Weighted cluster bounds for the infinite-U Hubbard model on the face-centred cubic lattice at n = 1/3

Spin-½ electrons move on an infinite three-dimensional lattice, and the operators c are projected so that no site is doubly occupied. The bond vectors, in the lattice basis, are (1,0,0), (0,1,0), (0,0,1), (1,0,−1), (1,−1,0), (0,1,−1). Each site has twelve bonds.

  H = −Σ_bonds t T_ij,

with T_ij = Σ_σ (c†_iσ c_jσ + h.c.) and n_i = n_i↑ + n_i↓. Here t = 1. There are n = 1/3 electrons per site, and e is the ground-state energy per site. How well do clusters of 2 to 10 sites bound e from below?

Bounds are rounded outwards (lower ones down, upper ones up), and a tiny safety margin can shift even round values. Unless stated otherwise, gaps and percentages come from the printed numbers.

Single bonds. First write H as a sum of two-site operators h.
  6 per cell: h = −T_12. With N = 0 to 2 electrons the lowest levels are 0, −1 and 0.
A bond holds N = 2/3 on average, and the cheapest mixture has N = 0 and 1, with weights 1/3 and 2/3, so e ≥ 6 × [1/3 × (0) + 2/3 × (−1)] = −4.0000.

Upper bounds come from trial states. Uncorrelated sites, filled at random, have energy 0. A Fermi sea with one fixed spin direction on each site (a net spin of 0.17 per site) gives e ≤ −1.3480. Separate rods holding 13/24 of the bonds, in matrix-product states of bond dimension 50, give e ≤ −1.2507. A gap is the distance from a lower bound to −1.3480, relative to the energy 1.3480 gained over the uncorrelated sites.

Anderson's clusters. Averaging a ground state over the lattice's symmetries keeps its energy and gives equivalent terms equal means. So if a cluster operator h has the same total coefficient, for each type of term, as one cell of H − μ Σ n_i, then e − (1/3)μ = ⟨h⟩, which is at least the lowest level λ of h over all sectors of particle number and Sᶻ. Each bound has its own best μ, and a cluster's means refer to a mixture of the lowest states of h with the right density. The table gives the lower bound on e when each total is shared equally, and when the shares are optimized. Sites are named by position, so 100 is the site at (1,0,0).
row | sites | shape | bonds | largest sector | equal weights | optimized | gap | seconds
(a) | 000 001 010 | triangle | 3 | 6 | −4.0001 | −4.0001 | 197% | <0.1
(b) | 000 001 010 100 | complete graph | 6 | 12 | −3.3334 | −3.3334 | 147% | <0.1
(c) | 010 011 100 101 110 | four triangles | 8 | 30 | −3.2456 | −3.2361 | 140% | <0.1
(d) | 001 002 010 011 101 | five triangles | 8 | 30 | −3.2656 | −3.2261 | 139% | <0.1
(e) | 001 010 011 100 101 110 | eight triangles | 12 | 90 | −3.2361 | −3.2361 | 140% | <0.1
(f) | 011 012 021 101 110 111 | eight triangles | 11 | 90 | −3.2728 | −3.2001 | 137% | <0.1
(g) | 001 002 010 011 100 101 110 | eleven triangles | 15 | 210 | −2.9239 | −2.8753 | 113% | 0.2
(h) | 011 012 020 021 101 110 111 | ten triangles | 14 | 210 | −2.9567 | −2.9073 | 116% | 0.2
(i) | 002 003 011 012 101 102 110 111 | 14 triangles | 18 | 560 | −2.8178 | −2.7265 | 102% | 0.3
(j) | 010 011 012 020 021 101 110 111 | 13 triangles | 17 | 560 | −2.8085 | −2.6878 | 99% | 0.5
(k) | 000 001 002 010 011 020 100 101 110 | 17 triangles | 21 | 1680 | −2.6182 | −2.5624 | 90% | 0.9
(l) | 011 012 021 101 102 110 111 112 201 | 16 triangles | 20 | 1680 | −2.6568 | −2.5240 | 87% | 1
(m) | 001 002 010 011 012 100 101 102 110 111 | 20 triangles | 25 | 4200 | −2.6176 | −2.4630 | 83% | 3
(n) | 011 012 021 101 102 110 111 112 120 201 | 18 triangles | 23 | 4200 | −2.6019 | −2.4002 | 78% | 7
With equal weights (f) loses to some smaller cluster. Optimized, (k) with 9 sites beats every equal-weight row. At equal size, optimized (f) beats (e), (j) beats (i), (l) beats (k) and (n) beats (m) despite having fewer bonds.

Number the sites as listed, from 1. Row (c) has bonds 12 13 15 24 25 34 35 45. Its optimized weights, at μ = −6, round to
  h = −2(T_12 + T_13 + T_24 + T_34)/4 − 4(T_15 + T_25 + T_35 + T_45)/4 + 4(n_1 + n_2 + n_3 + n_4)/4 + 2 n_5.
With 0, 1, 2, … electrons the lowest levels are about 0.00, −1.236, −1.236, 0.45, 2.23, 6.00. The proved minimum gives e ≥ −1.2361 − 6 × 1/3 = −3.2361.

Row (d) has bonds 12 13 14 15 24 25 34 45. Its optimized weights, at μ = −5.85, round to
  h = −3.15(T_12 + T_15 + T_24 + T_45)/4 − 1.5(T_13 + T_34)/2 − 1.03 T_14 − 0.32 T_25 + 3.27(n_1 + n_4)/2 + 1.82(n_2 + n_5)/2 + 0.76 n_3.
The levels are about 0.00, −1.276, −1.276, −0.02, 2.34, 5.85. The proved minimum gives e ≥ −1.2765 − 5.85 × 1/3 = −3.2265. A separate certificate, not shown, has less rounded coefficients, and its own minimum over all particle numbers gives −3.2261.

Row (f) has bonds 12 13 14 15 16 23 26 36 45 46 56. Its optimized weights, at μ = −1.1, round to
  h = −4.8(T_12 + T_13 + T_14 + T_15 + T_26 + T_36 + T_46 + T_56)/8 − 1.2 T_16 + 1.97(n_1 + n_6)/2 − 0.87(n_2 + n_3 + n_4 + n_5)/4.
The levels are about 0.00, −1.91, −2.833, −2.823, −2.831, −1.68, 1.10. The proved minimum gives e ≥ −2.8334 − 1.1 × 1/3 ≥ −3.2001.

Row (l) has bonds 12 13 14 16 17 23 25 27 28 37 45 46 47 49 57 58 59 67 78 79. In its certificate, at μ = −0.88, h is the sum over rows of the coefficient times the average of the operators.
operators | equal share | mean at equal shares (uncertified) | optimized coefficient, rounded
T_ij, total −6:
  T_12, T_14, T_25, T_45 | 1/5 | 0.40 | −0.82
  T_13, T_16, T_23, T_28, T_46, T_49, T_58, T_59 | 2/5 | 0.48 | −0.55
  T_17, T_27, T_47, T_57 | 1/5 | 0.46 | −1.89
  T_37, T_67, T_78, T_79 | 1/5 | 0.39 | −2.74
n_i, total 0.88:
  n_1, n_2, n_4, n_5 | 4/9 | 0.35 | −0.22
  n_3, n_6, n_8, n_9 | 4/9 | 0.30 | −0.13
  n_7 | 1/9 | 0.38 | 1.23
The levels are about 0.00, −1.40, −2.228, −2.231, −2.229, −2.204, −2.11, −1.93, −1.50, 0.88. The proved minimum gives e ≥ −2.2308 − 0.88 × 1/3 ≥ −2.5242. A separate certificate with less rounded coefficients gives −2.5240. Equal weights let ⟨T_13⟩ exceed ⟨T_37⟩ by 0.09, and the optimum brings both to about 0.42.

Reweighting (l) gains 0.1328, or 10% of its gap at equal weights. By the unrounded bounds of separate runs, reweighting only T_ij gives 57% of that gain and only n_i gives 7%.

Result: −2.4002 ≤ e ≤ −1.3480, a gap of 78%. The lower bound comes from row (n), by a separate certificate that is not shown.